Intermediate Hamiltonians for a spiked oscillator

In the continuum in three dimensions, H = −∇² + V(r) (ħ = 1, mass ½), with V(r) = r² + 1/r³. Bound the lowest level E with ℓ = 0 and with ℓ = 1, by splitting off a solvable harmonic Hamiltonian H₀ and projecting the rest on N functions. Errors, in brackets, are relative to the kinetic energy.

Bounds are rounded outwards (lower ones down, upper ones up). Errors come from the printed numbers.

Write H = H₀ + W with W > 0. By Cauchy–Schwarz, W ≥ Σ|i⟩(B⁻¹)ᵢⱼ⟨j| for any N functions, where Bᵢⱼ = ⟨i|1/W|j⟩. Bazley takes H₀'s lowest eigenstates, so the levels are bounded below by those of an N×N matrix, but capped at the first level of H₀ that is left out. Ritz's upper bound uses ⟨i|W|j⟩ in place of B⁻¹. Integrals and eigenvalues are enclosed in interval arithmetic, and errors are measured from the middle of a validated node count's interval. The tables give that matrix's lowest eigenvalue, the cap, and the resulting bounds.

For ℓ = 0, 4.3849 < E < 4.3850, with a kinetic energy near 1.29, and the next level is between 8.5832 and 8.5833, with a kinetic energy near 3.32. The base potential r² leaves W = 1/r³. H₀'s levels begin 3, 7 and 11, and its first two reduced radial functions are r e^(−r²/2) and (1 − 2r²/3)r e^(−r²/2). In the first, ⟨1/W⟩ = 4/√π ≈ 2.25676, whose inverse 0.443113 replaces a ⟨W⟩ that diverges. For N = 2, with normalized functions, B ≈ [[2.256758, −2.763953], [−2.763953, 7.898654]] and B⁻¹ ≈ [[0.775449, 0.271351], [0.271351, 0.221557]].
N | matrix's lowest | cap | lower | Ritz | lower, next level
1 | 3.443 | 7 | 3.44 (73%) | infinite | 7.00 (48%)
2 | 3.754 | 11 | 3.75 (49%) | not tried | 7.24 (40%)
3 | 3.953 | 15 | 3.95 (34%) | not tried | 7.53 (32%)
4 | 4.079 | 19 | 4.07 (24%) | not tried | 7.79 (24%)
6 | 4.215 | 27 | 4.21 (14%) | not tried | 8.13 (14%)

Lowering the base to r² − 6 makes W more nearly constant, but lowers the caps. In its lowest state, ⟨1/W⟩ ≈ 0.1336059, whose inverse 7.48470 replaces a ⟨W⟩ that diverges. For N = 2, with normalized functions, B ≈ [[0.13360587, −0.023386108], [−0.023386108, 0.14069514]] and B⁻¹ ≈ [[7.708990, 1.281375], [1.281375, 7.320554]].
N | matrix's lowest | cap | lower | Ritz | lower, next level
1 | 4.4847 | 1 | 1.00 (262%) | infinite | 1.00 (228%)
2 | 4.3006 | 5 | 4.300 (6.6%) | not tried | 5.00 (108%)
3 | 4.3066 | 9 | 4.306 (6.1%) | not tried | 8.43 (4.6%)
4 | 4.3211 | 13 | 4.321 (5.0%) | not tried | 8.44 (4.3%)
6 | 4.3435 | 21 | 4.343 (3.3%) | not tried | 8.487 (2.9%)
The cap sets the lower bound on E at N = 1.
The lowered base gives the better lower bound on E at N = 2, 3, 4 and 6.

For ℓ = 1, 5.5603 < E < 5.5604, with a kinetic energy near 2.21, and the next level is between 9.6695 and 9.6696, with a kinetic energy near 4.19. With the base r², H₀'s levels begin 5, 9 and 13, and its first two reduced radial functions are r²e^(−r²/2) and (1 − 2r²/5)r²e^(−r²/2). In the first, ⟨1/W⟩ = 8/√π ≈ 4.51352, whose inverse 0.221557 replaces ⟨W⟩ = 4/(3√π) ≈ 0.752253. For N = 2, with normalized functions, B ≈ [[4.51352, −4.28190], [−4.28190, 11.2838]] and B⁻¹ ≈ [[0.346182, 0.131367], [0.131367, 0.138473]].
N | matrix's lowest | cap | lower | Ritz | lower, next level
1 | 5.222 | 9 | 5.22 (15%) | 5.76 (9.0%) | 9.00 (16%)
2 | 5.342 | 13 | 5.34 (10%) | 5.635 (3.4%) | 9.14 (13%)
3 | 5.4095 | 17 | 5.40 (7.3%) | 5.605 (2.0%) | 9.27 (9.5%)
4 | 5.451 | 21 | 5.45 (5.0%) | 5.590 (1.3%) | 9.36 (7.4%)
6 | 5.4957 | 29 | 5.495 (3.0%) | 5.577 (0.75%) | 9.48 (4.5%)

Lowering the base to r² − 6 makes W more nearly constant, but lowers the caps. In its lowest state, ⟨1/W⟩ ≈ 0.15270055, whose inverse 6.54876 replaces ⟨W⟩ = 6 + 4/(3√π) ≈ 6.75225. For N = 2, with normalized functions, B ≈ [[0.1527005, −0.01052191], [−0.01052191, 0.1525817]] and B⁻¹ ≈ [[6.58003, 0.453754], [0.453754, 6.58516]].
N | matrix's lowest | cap | lower | Ritz | lower, next level
1 | 5.5488 | 3 | 3.00 (116%) | 5.76 (9.0%) | 3.00 (159%)
2 | 5.5293 | 7 | 5.529 (1.4%) | 5.635 (3.4%) | 7.00 (64%)
3 | 5.5321 | 11 | 5.532 (1.3%) | 5.605 (2.0%) | 9.603 (1.6%)
4 | 5.5365 | 15 | 5.536 (1.1%) | 5.590 (1.3%) | 9.608 (1.5%)
6 | 5.5435 | 23 | 5.543 (0.79%) | 5.577 (0.75%) | 9.624 (1.1%)
The cap sets the lower bound on E at N = 1.
The lowered base gives the better lower bound on E at N = 2, 3, 4 and 6.